The spin of three strongly repelling electrons on an eight-dot piece of the triangular lattice

The dots, with one orbital each, lie on a triangular grid:

 1       2
   3   4   5   6
     7       8

The 10 nearest-neighbour bonds are 3–4–5–6, 1–3, 2–4, 2–5, 3–7, 4–7, 5–8 and 6–8. The Hamiltonian is H = −t Σ hᵢⱼ + U Σ nᵢ↑nᵢ↓, where hᵢⱼ = Σσ (c†ᵢσ cⱼσ + h.c.) hops along a bond. Here t = −1, so energies are in units of |t|.

This finite Hubbard model holds three electrons, and E(S) is its lowest energy with total spin S. Which spin does the ground state have at large U, and from which U on can that be proved?

Each U that suffices for the proof is rounded up, as are bounds marked ≤, and any U up to which a trial state wins is rounded down. Ratios and percentages come from the printed numbers.

The one-electron levels are −1.7882, −1.4454, −1.2777, −1, 0.0782, 0.7338, 1.8525 and 2.8468. The fully polarized state fills the lowest three, for an energy of −4.5113 at any U. Let T be the hopping, P project on states with no doubly occupied dot, and Q = 1 − P. At U = ∞ only PTP is left.

S | multiplets in P | in Q | lowest of T | lowest of PTP
1/2 | 112 | 56 | −5.0218 | −4.3262
3/2 | 56 | 0 | −4.5113 | −4.5113

The quartet wins at U = ∞, and since that state feels no repulsion, its energy E* ≈ −4.5113 is an upper bound at every U. For another spin, let γ be the height of PTP above E*, and κ the depth of T below E*, so that Q(H − E*)Q ≥ U − κ. With B = QTP, the Schur complement shows that this spin lies above E* once U > κ + ‖B(PTP − E*)⁻¹B†‖, and more crudely once U > κ + ‖B‖²/γ. For S = 1/2 the crude value is about 0.5105 + 13.21/0.1851. Keeping all of QHQ gives the exact U at which the spin passes E*. Each value is rounded up and verified (0.05 s in all), and covers every larger U.

S | κ | γ | ‖B‖² | U that suffices: crude | with the resolvent | with all of QHQ
1/2 | 0.5105 | 0.1851 | 13.21 | 71.9 | 5.5 | 1.91

So the ground state is a quartet for every U ≥ 1.91. The crude test asks for 38 times that, and the resolvent for 2.9 times. Trial states show where full polarization fails. Moving the top electron to the lowest orbital with its spin reversed gains 0.5105, and costs U times the double occupancy Σ⟨nᵢ↑⟩⟨nᵢ↓⟩ = 0.183×0.053 + 0.177×0.002 + 0.441×0.170 + 0.404×0.393 + 0.541×0.292 + 2×0.079×0.038 + 0.097×0.014 ≈ 0.409. A Gutzwiller factor g on the doubly occupied amplitudes trades one for the other.

g | ⟨T⟩ − E* ≤ | double occupancy ≤ | beats E* for U <
1 | −0.5105 | 0.40900 | 1.24
0.7 | −0.3649 | 0.25323 | 1.44
0.5 | −0.0490 | 0.14750 | 0.33
0.3 | 0.4882 | 0.05864 | never

The best state with one reversed spin beats E* up to U = 1.9. The threshold for full polarization therefore lies between 1.9 and 1.91. The table's best Gutzwiller state gets to 75% of the latter. Uncertified values of E(S) − E*, for the spins that depend on U, are:

U | S = 1/2
0.5 | −0.325
1 | −0.176
2 | 0.006
5 | 0.092
10 | 0.132

Other electron numbers N < 8 go the same way. Near ties at U = ∞ are left undecided.

N | E* | other S | κ | γ | ‖B‖² | U with the resolvent | with all of QHQ
2 | −3.2336 (S = 1) | 0 | 0.3428 | 0.1667 | 12.38 | 6.16 | 2.58
4 | −5.5113 (S = 2) | 0 | 0.9559 | 0.2590 | 20.52 | 5.65 | 1.89
4 | the same | 1 | 0.7882 | 0.1165 | 13.43 | 5.63 | 1.93
5 | −5.4331 (S = 5/2) | 1/2 | 2.3118 | 0.1073 | 21.16 | 27.7 | 23.3
5 | the same | 3/2 | 1.8664 | 0.0285 | 13.47 | 72.9 | 69.3
6 | −4.699 (S = 2 or 3, within 0.01) | – | – | – | – | – | –
7 | −2.847 (S = 1/2, 3/2, 5/2 or 7/2, within 0.01) | – | – | – | – | – | –